Testing six moments of three boson modes

The a are boson annihilation operators. Does any state have these means?
  (a) ⟨a₂³⟩ = 0, ⟨a₂†a₂⟩ = 0.5, ⟨a₁a₂²a₃⟩ = 0.6, ⟨a₂†a₁a₃⟩ = −0.5, ⟨a₂†²a₂²⟩ = 0.04, ⟨a₁†a₃†a₁a₃⟩ = 0.5
  (b) ⟨a₂³⟩ = 0.7, ⟨a₂†a₂⟩ = 0.5, ⟨a₁a₂²a₃⟩ = −0.4, ⟨a₂†a₁a₃⟩ = −0.74, ⟨a₂†²a₂²⟩ = 0.58, ⟨a₁†a₃†a₁a₃⟩ = 1.12
  (c) ⟨a₂³⟩ = −0.5, ⟨a₂†a₂⟩ = 0.2, ⟨a₁a₂²a₃⟩ = −0.2, ⟨a₂†a₁a₃⟩ = −0.1, ⟨a₂†²a₂²⟩ = 0.1, ⟨a₁†a₃†a₁a₃⟩ = 0.1
  (d) ⟨a₂³⟩ = −0.3, ⟨a₂†a₂⟩ = 0.5, ⟨a₁a₂²a₃⟩ = 1.2, ⟨a₂†a₁a₃⟩ = −0.3, ⟨a₂†²a₂²⟩ = 0.5, ⟨a₁†a₃†a₁a₃⟩ = 0.4

(a) For A = x₁·a₂ + x₂·a₁a₃ + x₃·a₂†² with real x, every state has ⟨A†A⟩ = xᵀMx ≥ 0. Here Mᵢⱼ is the real part of ⟨Oᵢ†Oⱼ⟩, for the operators O in A. The given means are real, so the adjoint of each operator has the same mean:
  M₁₁ = ⟨a₂†a₂⟩; M₁₂ = ⟨a₂†a₁a₃⟩; M₁₃ = ⟨a₂³⟩
  M₂₂ = ⟨a₁†a₃†a₁a₃⟩; M₂₃ = ⟨a₁a₂²a₃⟩
  M₃₃ = 2 + 4⟨a₂†a₂⟩ + ⟨a₂†²a₂²⟩
With the given numbers, M = [[0.5, −0.5, 0], [−0.5, 0.5, 0.6], [0, 0.6, 4.04]]. No principal 2 × 2 minor is negative. Completing squares,
  50xᵀMx = 25(x₁ − x₂)² + (2/101)(15x₂ + 101x₃)² − (450/101)x₂².

The squared forms are independent, so a negative coefficient makes xᵀMx negative for some x, and no state has these means. For example, A = 3a₂ + 4a₁a₃ − a₂†² demands 2 + 13⟨a₂†a₂⟩ + 24⟨a₂†a₁a₃⟩ − 6⟨a₂³⟩ − 8⟨a₁a₂²a₃⟩ + 16⟨a₁†a₃†a₁a₃⟩ + ⟨a₂†²a₂²⟩ ≥ 0, but 2 + 13·0.5 + 24·(−0.5) − 8·0.6 + 16·0.5 + 0.04 = −0.26.

(b) With the given numbers, M = [[0.5, −0.74, 0.7], [−0.74, 1.12, −0.4], [0.7, −0.4, 4.58]]. Completing squares,
  50xᵀMx = (1/25)(25x₁ − 37x₂ + 35x₃)² + (1/775)(31x₂ + 795x₃)² − (19701/31)x₃².

No state has these means: A = 6a₂ + 4a₁a₃ − a₂†² demands 2 + 40⟨a₂†a₂⟩ + 48⟨a₂†a₁a₃⟩ − 12⟨a₂³⟩ − 8⟨a₁a₂²a₃⟩ + 16⟨a₁†a₃†a₁a₃⟩ + ⟨a₂†²a₂²⟩ ≥ 0, but 2 + 40·0.5 + 48·(−0.74) − 12·0.7 − 8·(−0.4) + 16·1.12 + 0.58 = −0.22.

(c) With the given numbers, M = [[0.2, −0.1, −0.5], [−0.1, 0.1, −0.2], [−0.5, −0.2, 2.9]]. Completing squares,
  10xᵀMx = (−x₁ + x₂ − 2x₃)² + (x₁ − 7x₃)² − 24x₃².

No state has these means: A = 3a₂ + 3a₁a₃ + a₂†² demands 2 + 13⟨a₂†a₂⟩ + 18⟨a₂†a₁a₃⟩ + 6⟨a₂³⟩ + 6⟨a₁a₂²a₃⟩ + 9⟨a₁†a₃†a₁a₃⟩ + ⟨a₂†²a₂²⟩ ≥ 0, but 2 + 13·0.2 + 18·(−0.1) + 6·(−0.5) + 6·(−0.2) + 9·0.1 + 0.1 = −0.4.

(d) With the given numbers, M = [[0.5, −0.3, −0.3], [−0.3, 0.4, 1.2], [−0.3, 1.2, 4.5]]. Completing squares,
  10xᵀMx = (1/4)(−3x₁ + 4x₂ + 12x₃)² + (2x₁ + 3x₃)² − (5/4)x₁².

No state has these means: A = 2a₂ + 4a₁a₃ − a₂†² demands 2 + 8⟨a₂†a₂⟩ + 16⟨a₂†a₁a₃⟩ − 4⟨a₂³⟩ − 8⟨a₁a₂²a₃⟩ + 16⟨a₁†a₃†a₁a₃⟩ + ⟨a₂†²a₂²⟩ ≥ 0, but 2 + 8·0.5 + 16·(−0.3) − 4·(−0.3) − 8·1.2 + 16·0.4 + 0.5 = −0.3.